First hole band in a continuum model of alternately twisted trilayer MoTe₂ at 3.7°

Take a moiré period of 5.5 nm and a mass of 0.6 mₑ, rounded so that a wave p = (h, j), in reciprocal vectors 60° apart, costs 110|p|² = 110(h² + hj + j²) meV. Summing over g = (1, 0), (−1, 1), (0, −1), and with illustrative couplings, one valley's holes see −10 Σ cos(g·r + 128°) in layer 1, −20 Σ cos(g·r − 128°) in layer 2 and −10 Σ cos(g·r + 128°) in layer 3. Tunnelling out of layer 2 multiplies by −9 Σ exp(iq·r), over q = (−1/3, −1/3), (2/3, −1/3), (−1/3, 2/3). Bloch vector k has p = k + G + K in layers 1 and 3 and k + G − K in layer 2, with K = (1/3, 1/3). G is any reciprocal vector. With bands E₁(k) ≤ E₂(k) ≤ …, bound the first one's width W and the gap Δ = min E₂ − max E₁, and test whether the band is topological.

Bounds not marked as approximate are rounded outwards (lower ones down, upper ones up), scaled squared distances up and margins down. Percentages and bounds on W and Δ come from the printed numbers.

The potential is at least −59.5 and the tunnelling at most 38.2 in norm, so H ≥ 110|p|² − 97.7. Using that on the waves beyond a cutoff, in the Schur complement, gives a lower matrix to set against Ritz's. At Γ and ±K, combine each wave with its turns by 120°, which takes (1, 0) to (−1, 1), and by 240°, weighted by 1, ωᵐ and ω²ᵐ, with ω = exp(2πi/3). H conserves this rotation index m, and the waves with |p|² ≤ 1/3 give these small matrices:

k | m | layer: diagonal entry | size of coupling | lowest level ≤ | with more waves
Γ | 0 | 1: 110/3 − 10 cos 128° ≈ 42.82; 2: 110/3 − 20 cos 128° ≈ 48.98; 3: 110/3 − 10 cos 128° ≈ 42.82 | 18, 18 | 20.3 | [19.6, 19.7]
Γ | 1 | 1: 110/3 − 10 cos 248° ≈ 40.41; 2: 110/3 − 20 cos 248° ≈ 44.16; 3: 110/3 − 10 cos 248° ≈ 40.41 | 9, 9 | 29.5 | [26.0, 26.1]
Γ | 2 | 1: 110/3 − 10 cos 8° ≈ 26.76; 2: 110/3 − 20 cos 8° ≈ 16.86; 3: 110/3 − 10 cos 8° ≈ 26.76 | 9, 9 | 8.2 | [6.4, 6.5]
K | 0 | 1: 110/3 − 10 cos 128° ≈ 42.82; 2: 0; 3: 110/3 − 10 cos 128° ≈ 42.82 | 9√3, 9√3 | −9.3 | [−13.2, −13.1]
K | 1 | 1: 110/3 − 10 cos 8° ≈ 26.76; 3: 110/3 − 10 cos 8° ≈ 26.76 | 0 | 26.8 | [22.6, 22.7]
K | 2 | 1: 110/3 − 10 cos 248° ≈ 40.41; 3: 110/3 − 10 cos 248° ≈ 40.41 | 0 | 40.5 | [35.2, 35.3]
−K | 0 | 1: 0; 2: 110/3 − 20 cos 128° ≈ 48.98; 3: 0 | 9√3, 9√3 | −8.4 | [−9.5, −9.4]
−K | 1 | 2: 110/3 − 20 cos 8° ≈ 16.86 | – | 16.9 | [10.3, 10.4]
−K | 2 | 2: 110/3 − 20 cos 248° ≈ 44.16 | – | 44.2 | [37.8, 37.9]

In the whole zone |k| ≤ 1/√3, and one lower matrix serves for all levels below 24 if the omitted waves lie higher:

waves | omitted waves at least | upper − lower for E₁ and E₂ at the corners
36 | 110(√(13/3) − 1/√3)² − 97.7 ≈ 151 | up to about 0.11
63 | 110(√(19/3) − 1/√3)² − 97.7 ≈ 316 | up to about 0.0055

The rotations and a mirror with complex conjugation leave 1/6 of the zone, a triangle with corners Γ = (0, 0), K′ = (2/3, −1/3) and K = (1/3, 1/3) (K′ is equivalent to −K). Cut it into cells, and let μ ≤ E₁ be the lower matrix's least eigenvalue. For any point c, μ − 110|k − c|² is concave in k, so its least value at the corners bounds the whole cell. With rounded entries, four triangles give E₁ ≥ −16.2:

corners | μ there | c | 110 × squared distance to c | least difference
Γ, (1/3, −1/6), (1/6, 1/6) | 6.4, −3.2, −6.3 | (0.22, 0.06) | 7.2, 4.3, 1.0 | −7.5
(1/6, 1/6), (1/3, −1/6), K | −6.3, −3.2, −13.2 | (0.33, 0.17) | 3.0, 12.4, 3.0 | −16.2
(1/3, −1/6), (1/2, 0), K | −3.2, −8.4, −13.2 | (0.33, 0.17) | 12.4, 3.2, 3.0 | −16.2
(1/3, −1/6), K′, (1/2, 0) | −3.2, −9.5, −8.4 | (0.59, −0.19) | 6.7, 1.7, 3.0 | −11.4

From above, freeze each cell's lowest state at its centre. Its energy is convex in k, so the corners prove E₁ ≤ 10.8:

corners | frozen state's energy there
Γ, (1/6, −1/12), (1/6, 1/6) | 10.8, 5.6, −2.3
(1/6, −1/12), (1/3, −1/6), (1/6, 1/6) | 4.8, 0.6, −0.8
(1/6, 1/6), (1/3, −1/6), K | −5.7, 7.5, −10.4
(1/3, −1/6), K′, K | 0.1, 0.0, 3.0

E₂ is bounded from below like E₁, after adding to the lower matrix a large multiple of the projector on the centre's lowest state, which has rank one. Conversely, E₁ ≤ −13.122 at K, E₁ ≥ 6.449 at Γ and E₂ ≤ −1.472 at K′, so Δ ≤ −7.921 and W ≥ 19.571. The slack is the distance to that, as a share of it. Now bisect the worst cell repeatedly, each half keeping its parent's bound if that is better. Here the corner values and distances aren't rounded.

triangles, at most | min E₁ ≥ | max E₁ ≤ | min E₂ ≥ | W ≤ | slack | time
4 | −16.0 | 10.8 | −2.0 | 26.8 | 37% | 0.1 s
16 | −13.132 | 6.475 | −1.474 | 19.607 | 0.18% | 0.6 s

So 19.571 ≤ W ≤ 19.607 and −7.949 ≤ Δ ≤ −7.921 meV. The bands overlap in energy, so these bounds don't show that band 1 is separate, or decide its Chern number.

As the tunnelling varies from its 9 meV, these are the lowest state's m and the least margin by which it lies below the next:

tunnelling | Γ | K | −K
2 | 2, by 13 | 0, by 32 | 0, by 0.43
5 | 2, by 15 | 0, by 33 | 0, by 2.6
12 | 2, by 8.1 | 0, by 38 | 0, by 13
30 | 0, by 19 | 0, by 55 | 0, by 46

So bands 1 and 2 touch at Γ between 12 and 30.